(s + p)⊗t₁ᵤ pseudo-Jahn–Teller model with a state-dependent frequency and anharmonicity: sixth level of a sector

A level |s⟩ (σz = −1) and three degenerate levels |i⟩ (σz = +1) are mixed by three degenerate vibrations aᵢ. Their number of quanta, N = Σaᵢ†aᵢ, has no cut-off, and in units of one quantum
H = N + 1.5σz + 0.5σzN + 0.5N(N − 1) + 0.2Σᵢ(|s⟩⟨i| + |i⟩⟨s|)(aᵢ + aᵢ†).
Enclose the sixth-lowest eigenvalue E among the states that H connects to |s⟩ with no quanta.

Bounds are rounded outwards (lower ones down, upper ones up). Gaps and percentage errors come from the printed numbers.

Rotations and reflections leave one state for each N: (Σaᵢ†²)ʲ on the starting state for N = 2j, and Σaᵢ†|i⟩⟨s| on that for N = 2j+1. Raising an |s⟩ state gives Σaᵢaᵢ† = N + 3 as the squared norm, and lowering it gives N. In this chain d(n) = ⟨n|H|n⟩ and β(n) = ⟨n−1|H|n⟩², counting sites from 0.
d(2j) = 2j − 1.5 − 0.5(2j) + 0.5(2j)(2j−1) = 2j² − 1.5, β(2j) = 0.04(2j).
d(2j+1) = (2j+1) + 1.5 + 0.5(2j+1) + 0.5(2j+1)(2j) = 2j² + 4j + 3, β(2j+1) = 0.04(2j+3).
Thus d = −1.5, 3, 0.5, 9, 6.5, 19, 16.5, 33, … and β = 0, 0.12, 0.08, 0.2, 0.16, 0.28, 0.24, 0.36, ….

For any weight q > 0, a link can lower the energy by at most qψ(n)² + (β/q)ψ(n−1)², by a completed square. So H ≥ diag R, with R(n) = d(n) − q(n) − β(n+1)/q(n+1) and q(0) = 0. For the tail, q(2j) = 0.01(2j) and q(2j+1) = 1.25(2j+3) give
R(2j) = 2j² − 1.5 − 0.01(2j) − 0.032 = 2j² − 0.02j − 1.532,
R(2j+1) = 2j² + 4j + 3 − 1.25(2j+3) − 4 = 2j² + 1.5j − 4.75.
Beyond site 8, R(n) ≥ R(9) = 33.25 ≥ x = 16.387, so there the pivots of H − x, eliminated inwards by p(n) = d(n) − x − β(n+1)/p(n+1), are at least q(n). From q(9) = 13.75, rounding down:
p(8): 14.113 − 0.44/13.75 → 14.081
p(7): 16.613 − 0.32/14.081 → 16.59
p(6): 0.113 − 0.36/16.59 → 0.091
p(5): 2.613 − 0.24/0.091 → −0.025
p(4): −9.887 + 0.28/0.025 → 1.313
p(3): −7.387 − 0.16/1.313 → −7.509
p(2): −15.887 + 0.2/7.509 → −15.861
p(1): −13.387 + 0.08/15.861 → −13.382
p(0): −17.887 + 0.12/13.382 → −17.879
With five negative pivots, Sylvester's law of inertia allows at most five levels below x, so E ≥ 16.387.

Cutting the chain after site 8 can only raise each level (Ritz). At x = 16.389, rounding up:
p(8): 14.111 → 14.111
p(7): 16.611 − 0.32/14.111 → 16.589
p(6): 0.111 − 0.36/16.589 → 0.09
p(5): 2.611 − 0.24/0.09 → −0.055
p(4): −9.889 + 0.28/0.055 → −4.798
p(3): −7.389 + 0.16/4.798 → −7.355
p(2): −15.889 + 0.2/7.355 → −15.861
p(1): −13.389 + 0.08/15.861 → −13.383
p(0): −17.889 + 0.12/13.383 → −17.88
Six are negative, so E < 16.389.

Likewise, with more digits and enough sites to converge, for levels 1 to 7:
level | uncoupled | lower | upper
1 | −1.5 | −1.5268 | −1.5267
2 | 0.5 | 0.4459 | 0.4460
3 | 3 | 3.0572 | 3.0573
4 | 6.5 | 6.4165 | 6.4166
5 | 9 | 9.0845 | 9.0846
6 | 16.5 | 16.3874 | 16.3875
7 | 19 | 19.1131 | 19.1132
Levels 1 and 2 stay at least 1.97 apart.

Levels 5 to 7 have the mean spacing D ≈ 5.01. Each row is a separate certificate, whose pivots keep more digits than the worked ones.
last site kept | lower (pivots) | upper (chain cut there) | gap/D | time
5 | 15.03 | 19.03 | 0.80 | 4 ms
6 | 16.377 | 16.409 | 0.0064 | 4 ms
7 | 16.3808 | 16.3875 | 0.0013 | 3 ms
8 | 16.387423844 | 16.387423910 | 1.3e-8 | 4 ms

The uncertified eigenvector's largest weights are 96.5% on site 6 and 3.3% on site 5, with ⟨N⟩ ≈ 5.97 and ⟨σz⟩ ≈ −0.931. Second-order perturbation theory about site 6 gives 16.5 − 0.24/2.5 − 0.36/16.5 ≈ 16.3822, which is too low by 0.10% of D.